Relaxation rate of a facilitated spin chain

In equilibrium the sites of an infinite chain independently hold 0 or 1, with probabilities 1/4 and 3/4. Site i is redrawn at rate 1 if at least one of the sets {i − 1, i + 2} and {i + 1, i + 3} holds only 1's, and is frozen otherwise. Bound the generator's gap Δ.

All bounds are rounded outwards (lower ones down, upper ones up). The percentage width comes from the printed bounds, as does the percentage after “at least”, which is rounded down.

Minus the generator is H = Σhᵢ, where hᵢ = g(1 − average over site i), and the rate g depends on the context, which is written with a dot for that site. A site with 111 on its right is always mobile, so that string can spread to free any site, and only constants are invariant.

On 2 free sites (in parentheses) between fixed ones, the nonzero blocks of H are
0(00,01)101 (and 3 more with this spectrum): [[3,−3], [−1,1]]/4, eigenvalues 0, 1
0(00,01,10,11)111 (and 1 more with this spectrum): [[3,−3,0,0], [−1,4,0,−3], [0,0,3,−3], [0,−1,−1,2]]/4, eigenvalues 0, 1/2, 1, 3/2
0(01,10,11)010 (and 4 more with this spectrum): [[3,0,−3], [0,3,−3], [−1,−1,2]]/4, eigenvalues 0, 3/4, 5/4
1(00,01,10,11)101 (and 1 more with this spectrum): [[6,−3,−3,0], [−1,4,0,−3], [−1,0,4,−3], [0,−1,−1,2]]/4, eigenvalues 0, 1 (×2), 2

On 3 free sites, the slowest blocks of H are
0(000,001,010,011,100,101,110,111)111 (and 1 more with this spectrum): [[3,−3,0,0,0,0,0,0], [−1,4,0,−3,0,0,0,0], [0,0,6,−3,0,0,−3,0], [0,−1,−1,5,0,0,0,−3], [0,0,0,0,6,−3,−3,0], [0,0,0,0,−1,4,0,−3], [0,0,−1,0,−1,0,5,−3], [0,0,0,−1,0,−1,−1,3]]/4, characteristic polynomial x(x − 1)(2x − 3)(128x⁵ − 832x⁴ + 2008x³ − 2216x² + 1098x − 189), eigenvalues 0, 0.363, 0.812, 1, 1.18, …
0(001,010,011,100,101,110,111)110: [[3,0,−3,0,0,0,0], [0,6,−3,0,0,−3,0], [−1,−1,5,0,0,0,−3], [0,0,0,3,0,−3,0], [0,0,0,0,3,0,−3], [0,−1,0,−1,0,5,−3], [0,0,−1,0,−1,−1,3]]/4, characteristic polynomial x(2x − 1)(2x − 3)(128x⁴ − 640x³ + 1104x² − 780x + 189), eigenvalues 0, 1/2, 0.538, 0.954, 1.31, …
1(001,011,101,111)100: [[3,0,−3,0], [0,3,0,−3], [−1,0,4,−3], [0,−1,−1,2]]/4, eigenvalues 0, 1/2, 1, 3/2

Upper bounds. A test function Σₓe^(ikx)uₓ gives Δ ≤ f/S, its Dirichlet form over its variance, per site. Below, [w] is 1 where the string w occurs and 0 elsewhere. For u = [000000] at k = 0, f sums probability × rate × |change|² over one direction of each move that contributes: 00000(1→0)101 27/262144 × 1/4 × 1; 00000(1→0)111 81/262144 × 1/4 × 1. S is the Fourier sum of the covariances at all distances, and both come from unrounded values. The best few distinct bounds from each length of string, with k the best multiple of π/2 or π/3 for each u:
u | mean | covariance at distance 0, 1, … | k | S | f | Δ ≤
[0] | 1/4 | 3/16 | 0 | 3/16 | 621/4096 | 207/256
[00] | 1/16 | 15/256, 3/256 | 0 | 21/256 | 27/512 | 9/14
[01] | 3/16 | 39/256, −9/256 | π | 57/256 | 837/4096 | 279/304
[000] | 1/64 | 63/4096, 15/4096, 3/4096 | 0 | 99/4096 | 27/4096 | 3/11
[101] | 9/64 | 495/4096, −81/4096, 27/4096 | π | 711/4096 | 297/2048 | 66/79
[0000] | 1/256 | 255/65536, 63/65536, 15/65536, 3/65536 | 0 | 417/65536 | 27/16384 | 36/139
[00000] | 1/1024 | 0.000976, 0.000243, 0.0000601, 0.0000143, … | 0 | 1695/1048576 | 27/65536 | 144/565
[000000] | 1/4096 | 0.000244, 0.0000610, 0.0000152, 3.76×10⁻⁶, … | 0 | 6813/16777216 | 27/262144 | 192/757
Optimizing u on 2, 3, 7, 9 sites (2, 4, 64, 256 parameters, 0.4 s) gives Δ ≤ 0.629, 0.260, 0.146, 0.130 at k = 0.

Lower bounds. Let εₘ be the least nonzero level of m consecutive terms with the worst fixed boundary. Terms more than 3 apart commute, so their products are ≥ 0, and ‖h‖ ≤ 1. Squaring the block and adding its translates, as Knabe did, then gives Δ ≥ (mεₘ − 3²)/(m − 3), which no length below makes positive. More flexibly, a semidefinite program makes Σᵢⱼhᵢhⱼ/(m − |i − j|) − γΣhᵢ/m + Y⊗1 − 1⊗Y ≥ 0 on the block, where Y acts on the excited states of m − 1 terms, within each class of strings that they connect. Over all translates Y cancels and only distant products are missing, so H² ≥ γH and Δ ≥ γ.
m | largest matrix | εₘ ≥ | that boundary | unknowns in Y | γ | seconds
4 | 16 | 0.2696 | 0…111 | 203 | fails (≈ −0.064) | 0.1
5 | 32 | 0.2112 | 0…111 | 913 | 0.0613 | 1
6 | 64 | 0.1787 | 0…111 | 3811 | 0.0843 | 19
7 | 128 | 0.1589 | 0…111 | – | not run | 0.1
8 | 256 | 0.1460 | 0…111 | – | not run | 0.4

What mattered at m = 5. Each version of that inequality is limited by a worst block state (uncertified), whose products at distance 0, 1, … add up to about the best γ, in units of its energy. With Y = 0 it has 27, 28, 8, 22, 15% of its energy on successive terms, whereas Y forces equal shares.
version | % of its energy in the leading contexts | products by distance | γ
Y = 0 | 0·111: 51, 1·110: 18, 1·101: 12, 0·101: 9, the rest: 10 | 1.000, −0.473, 0.055, −1.002, 0.014 | none
no products beyond distance 3 | 0·111: 60, 1·111: 10, 1·011: 9, 0·101: 8, the rest: 13 | 1.000, −0.474, −0.098, −0.439 | none
full | 0·111: 67, 0·101: 8, 1·111: 8, 1·011: 8, the rest: 9 | 1.0000, −0.4921, −0.0681, −0.4052, 0.0268 | 0.0613

So 0.0843 ≤ Δ ≤ 0.130, a width of 35% of the upper bound. The level ε₈ exceeds Δ by at least 12%.